An electron in a hard sphere with an electric field and a magnetic field

In atomic units and without spin, H = ½(p + A)² + 10z, with A = 2(−y, x, 0), in the continuum ball r < 1, with ψ = 0 at its wall. Enclose E, the lowest level with L_z = −1. Levels are counted within that sector.

Bounds are rounded outwards (lower ones and floors down, upper ones up). Gaps come from the printed numbers.

Split off U = 10z + 2(x² + y²), which is at least −10 in the ball. The rest, including 2L_z, separates, and local energies bound its first levels:
level | orbital | at least | with U = −10
1 | 2p | 8.09 | −1.91
2 | 3d | 14.60 | 4.60
3 | 4f | 22.41 | 12.41
4 | 3p | 27.83 | 17.83

Try f = r(1 − r)Y(1, −1), where Y(ℓ, m) are normalized spherical harmonics with Condon–Shortley signs.
  zY(1, −1) = r[(√5/5)Y(2, −1)], and ⟨r⟩ = 5/8.
  (x² + y²)Y(1, −1) = r²[(4/5)Y(1, −1) − (2√14/35)Y(3, −1)], and ⟨r²⟩ = 5/12.
With ⟨½p²⟩ = 21/2, E ≤ 10.5 − 2 + 2/3 ≤ 9.17, and the variance is 40.22. Temple's bound E ≥ ⟨H⟩ − variance/(ρ − ⟨H⟩) needs a floor ρ under level 2 but above ⟨H⟩, and 4.60 is too low.

To raise it, replace U by sU − 10(1 − s), so that every level rises with s. A floor ρ for one level then stays valid at larger s. There, each negative root of (H − ρ)v = μ(H − ρ)²v in a basis gives a floor ρ + 1/μ for one of the levels below (Lehmann). With 105 polynomials, and each s chosen beforehand from their Ritz values:
s | floor used | new floors, from level 1 | seconds, given the matrices
0.45 | 17.83 for level 4 | 2.63, 9.28, 17.13 | 0.005
1 | 17.13 for level 3 | 7.57, 14.85 | 0.005
With ρ = 14.85 as the floor for level 2, the single function f gives about 9.167 − 40.22/5.683, so E ≥ 2.0. Three orthogonal functions, each normalized, do better:
function | row of H | row of H² | coefficient
r(1 − r)Y(1, −1) | 9.167, 3.021, 2.887 | 124.25, 227.72, 78.41 | 20
r(1 − r)(r − 5/8)Y(1, −1) | 3.021, 31.333, 1.342 | 227.72, 1526.45, 91.15 | −3
r²(1 − r)Y(2, −1) | 2.887, 1.342, 16.582 | 78.41, 91.15, 429.54 | −1
That mixture has ⟨H⟩ ≈ 3495.431/410 ≈ 8.525, ⟨H²⟩ ≈ 33951.69/410 ≈ 82.81 and variance 10.1, so 6.9 ≤ E ≤ 8.6.

Lehmann's lower bound is Temple's for the best mixture. Here it and Ritz's upper bound use polynomials in r, x, y and z that vanish at the wall, and Δ ≈ 7.28 is the distance to level 2.
degree | functions | Lehmann from 14.85 | Ritz | gap/Δ | seconds, given the matrices
2 | 1 | 2.0 | 9.2 | 0.99 | 0.003
3 | 3 | 6.98 | 7.92 | 0.13 | 0.004
4 | 6 | 7.50 | 7.61 | 0.015 | 0.004
5 | 10 | 7.5646 | 7.5737 | 0.0013 | 0.003
6 | 15 | 7.57031 | 7.57098 | 9.2e-5 | 0.006
8 | 28 | 7.5707936 | 7.5708030 | 1.3e-6 | 0.004
10 | 45 | 7.570802690 | 7.570802704 | 1.9e-9 | 0.02
The first floor, 4.60, is below E itself.

The best function has ⟨z⟩ ≈ −0.213 (f has 0) and ⟨x² + y²⟩ ≈ 0.279 (f has 0.333), and its largest weights are 0.8511 on Y(1, −1), 0.1402 on Y(2, −1), 0.0084 on Y(3, −1), 2.8e-4 on Y(4, −1) and 5.8e-6 on Y(5, −1) (uncertified).

Scaling the applied fields:
factor | steps in s | level 2's floor before | after | lower | upper
0.1 | 1 | 15.40 | 16.41 | 9.8899 | 9.8900
0.3 | 1 | 13.00 | 16.03 | 9.4464 | 9.4465
0.7 | 1 | 8.20 | 15.33 | 8.4332 | 8.4333
1 | 2 | 4.60 | 14.85 | 7.5708 | 7.5709
1.3 | 3 | 1.00 | 14.40 | 6.6301 | 6.6302